Inner projections for two electrons on a 4-sphere, with screened Coulomb repulsion

Two electrons on the surface of a 4-sphere in ℝ⁵ have H = −½(∇₁² + ∇₂²) + V, with V = 10/(0.25r + r³) along the chord r, for unit radius. E is the second level of symmetry ³D°, whose states are functions of r times (x₁y₂ − x₂y₁)(z₁ + z₂) + (x₁z₂ − x₂z₁)(y₁ + y₂).

Bounds are rounded outwards (lower ones down, upper ones up). Gaps come from the printed numbers.

Write the state as f(r) times the free state with orbital momenta 1 and 2. On f, H = 7 + K + V, and means ⟨…⟩ have the weight r⁵(4 − r²)³ on [0, 2]. Here Krᵏ = ¼k(k + 12) rᵏ − k(k + 4) rᵏ⁻², so Kr = −5/r + (13/4)r and Kr² = −12 + 7r². Its levels are 0, 7, 16, 27, … ⟨Krᵏ⟩ = 0 and ⟨r⟩ = 1280/1001 give ⟨r⁻¹⟩ = 64/77, ⟨r²⟩ = 12/7, ⟨r³⟩ = 1024/429, ⟨r⁴⟩ = 24/7, ⟨r⁵⟩ = 12288/2431, ⟨r⁶⟩ = 160/21 and ⟨r⁷⟩ = 49152/4199.

Schwarz's inequality gives V ≥ |g⟩⟨g|/⟨g²/V⟩ for any g. Choosing g = (K − ε)f makes this weaker repulsion solvable: it lifts as many of K's levels above ε as the quadratic form G = ⟨fg⟩ + ⟨g²/V⟩ has negative directions. Try f = 1 − (7/12)r², with Kf = 7 − (49/12)r² and 1/V = (0.25r + r³)/10:
⟨f²⟩ = ⟨1 − (7/6)r² + (49/144)r⁴⟩ = 1 − 2 + 7/6 = 1/6
⟨(0.25r + r³)f²⟩ = ⟨(1/4)r + (17/24)r³ − (623/576)r⁵ + (49/144)r⁷⟩ = 320/1001 + 2176/1287 − 39872/7293 + 50176/12597 = 8192/15561.
So G = (4096/77805)(ε − 7)² − (1/6)(ε − 7), negative from 7.000 to 10.166. Hence E − 7 ≥ 10.165.

At ε = 12.53, one of two levels must be lifted:
f = 1 − 3.9r + 2.23r²
g = 19.5/r − 39.29 + 36.192r − 12.3319r²
⟨fg⟩ ≈ ⟨19.5/r − 115.34 + 232.908r − 241.0974r² + 128.80257r³ − 27.500137r⁴⟩ ≈ −1.45898
⟨g²/V⟩ ≈ ⟨9.50625/r − 38.30775 + 111.9048r − 236.35379r² + 352.49175r³ − 354.80695r⁴ + 231.69205r⁵ − 89.263225r⁶ + 15.207576r⁷⟩ ≈ 1.45844.
G ≈ −0.00054 < 0, so E − 7 ≥ 12.53. Bazley's projection on 2, 3, 4, 8 and 16 of K's eigenfunctions gives 11.903, 12.949, 12.9929, 12.995632 and 12.99564191.

Building f from the first n of 1, r, r², …, with Rayleigh–Ritz in the same, encloses E − 7. Gaps are relative to V's shift of this level, about 6.00.
n | lower | upper | gap | time
3 | 12.53 | 13.38 | 14% | 50 ms
4 | 12.99530 | 12.99582 | 0.0087% | 20 ms
6 | 12.995606 | 12.995655 | 0.00082% | 30 ms
8 | 12.9956410 | 12.9956424 | 2.3×10⁻⁵% | 40 ms
12 | 12.9956421809 | 12.9956421831 | 3.7×10⁻⁸% | 70 ms
So 19.9956421809 ≤ E ≤ 19.9956421831.